A ground-state bootstrap for a spin-½ chain with XZX and XZ terms

Each site n ∈ ℤ has a spin ½, with Pauli matrices Xₙ, Yₙ, Zₙ, and

H = Σₙ [−XₙZₙ₊₁Xₙ₊₂ + XₙZₙ₊₁].

Without a trial state, bound ⟨Xₙ⟩ and the energy per site, e, in every translation-invariant ground state.

Bounds are rounded outwards (lower ones down, upper ones up). Widths and percentages come from the printed bounds.

A ground state is stationary and no local operator A can lower its energy, so ⟨[H, A]⟩ = 0 and ⟨A†[H, A]⟩ ≥ 0. Here

[H, Xₙ] = 2i(Xₙ₋₁Yₙ − Xₙ₋₁YₙXₙ₊₁),
[H, Yₙ] = 2i(−Xₙ₋₁Xₙ + ZₙZₙ₊₁ − Xₙ₋₂Zₙ₋₁Zₙ + Xₙ₋₁XₙXₙ₊₁ − ZₙZₙ₊₁Xₙ₊₂),
[H, Zₙ] = 2i(−YₙZₙ₊₁ + Xₙ₋₂Zₙ₋₁Yₙ + YₙZₙ₊₁Xₙ₊₂).

A semidefinite program over locally translation-invariant density matrices on four spins gives only ⟨Xₙ⟩ ≥ −1. Each line adds one equation, or the real part of one inequality, rescaled and with its strings translated to the origin. It was picked for its gain and brevity, from up to 12 violated ones tried at that step. Its value at the previous optimum and the program's new bound follow. Any last steps that gained almost nothing are left out.
- A = X₁Y₂X₃: ⟨X₁ − X₁X₂ + X₁Y₂Y₃X₄⟩ = 0 (was −2.00), and now ⟨Xₙ⟩ ≥ −0.523.
- A = Y₁: ⟨X₁X₂ − Z₁Z₂ − X₁X₂X₃ + X₁Z₂Z₃ + Z₁Z₂X₃⟩ = 0 (was −1.45), and now ⟨Xₙ⟩ ≥ −0.513.

Starting afresh from ⟨Xₙ⟩ ≤ 1:
- A = Z₂ + X₁Z₂ + 2Y₁Y₂: ⟨2X₁X₂ + 11X₁Z₂ + 4X₁X₃ + 4Z₁Z₃ + 2X₁X₂X₃ + 2X₁X₂Z₃ − 11X₁Z₂X₃ − 4Z₁Z₃X₄ − 2X₁X₂Z₃X₄ + 2X₁Z₂Z₃X₄⟩ ≤ 0 (was 8.00), and now ⟨Xₙ⟩ ≤ 0.725.
- A = 2X₁Z₂ − iY₁Z₂ − iZ₁Y₂: ⟨2X₁ + X₁X₂ + 6X₁Z₂ + X₁Z₃ + X₁X₂X₃ − 5X₁Z₂X₃ + 2Z₁X₂Z₃ − X₁Z₂X₄ − X₁Z₃X₄ − X₁Z₂Z₃X₄ − 2Z₁X₂Z₃X₄⟩ ≤ 0 (was 1.25), and now ⟨Xₙ⟩ ≤ 0.668.
- A = Y₁: ⟨X₁X₂ − Z₁Z₂ − X₁X₂X₃ + X₁Z₂Z₃ + Z₁Z₂X₃⟩ = 0 (was 0.43), and now ⟨Xₙ⟩ ≤ 0.641.
- A = 2Z₂ + Y₁Y₂ − iZ₁Y₂: ⟨4X₁ + 2X₁X₂ + 5X₁Z₂ − 4Z₁Z₃ + 2X₁X₂X₃ + 2X₁X₂Z₃ − 13X₁Z₂X₃ + 4Z₁Z₃X₄ − 2X₁X₂Z₃X₄ + 2X₁Z₂Z₃X₄⟩ ≤ 0 (was 3.87), and now ⟨Xₙ⟩ ≤ 0.638.

Starting afresh from e ≤ 1.339:
- A = 2Y₁ − iZ₁Z₂: ⟨2X₁ − 5X₁Z₂ + 2X₁Y₂Y₃ + 8X₁Z₂X₃ + 2X₁Z₂Z₄⟩ ≥ 2 (was −11.98), and now e ≤ 0.260.
- A = Z₁ + 2X₂ − 2iX₁Y₂: ⟨8X₁ − 17X₁Z₂ − 4Y₁Y₂ − 4Z₁X₂ + 14X₁Z₂X₃ + 4Y₁Y₂X₃ + 4Z₁X₂X₃⟩ ≥ 8 (was −5.20), and now e ≤ 0.024.
- A = 2Z₂ + Y₁Y₂ − iZ₁Y₂: ⟨4X₁ + 2X₁X₂ + 5X₁Z₂ − 4Z₁Z₃ + 2X₁X₂X₃ + 2X₁X₂Z₃ − 13X₁Z₂X₃ + 4Z₁Z₃X₄ − 2X₁X₂Z₃X₄ + 2X₁Z₂Z₃X₄⟩ ≤ 0 (was 8.95), and now e ≤ −0.142.

The state may be averaged over complex conjugation and over the Pauli strings that commute with H, which settles many equations. With the remaining ones that fit the window (for single strings A within it), and the inequalities of all A on k adjacent spins, the bounds are as follows. Widths are those of e, relative to the estimate |e| ≈ 1.3373 from the trial state below.

spins | k | equations | ⟨Xₙ⟩ | e | width / |e| | time
3 | 1 | 1 | −0.780 to 1 | −1.379 to 0.001 | 103% | 0.07 s
4 | 2 | 6 | −0.512 to 0.373 | −1.339 to −0.469 | 65% | 0.1 s
5 | 3 | 28 | −0.50810 to −0.50732 | −1.33734 to −1.33668 | 0.049% | 2 s
6 | 3 | 120 | −0.50806 to −0.50757 | −1.33734 to −1.33686 | 0.036% | 29 s

A matrix-product state of bond dimension 8 has ⟨Xₙ⟩ = −0.5080 and proves e ≤ −1.3373. On five spins:

conditions | ⟨Xₙ⟩
equations only | −0.509 to 1
equations, k = 1 | −0.509 to 1
equations, k = 2 | −0.509 to 0.314
equations, k = 3 | −0.50810 to −0.50732
e ≤ −1.3373 only | −0.5124 to −0.5038
equations, k = 3, e ≤ −1.3373 | −0.50810 to −0.50795

The interval from commutators, of width 0.00078, is 11 times narrower than the one from the trial energy, of width 0.0086. Without a trial state, the best bounds are −0.50806 ≤ ⟨Xₙ⟩ ≤ −0.50757 and −1.33734 ≤ e ≤ −1.33686. They come from the first table's row for six spins. The programs' certificates are not printed.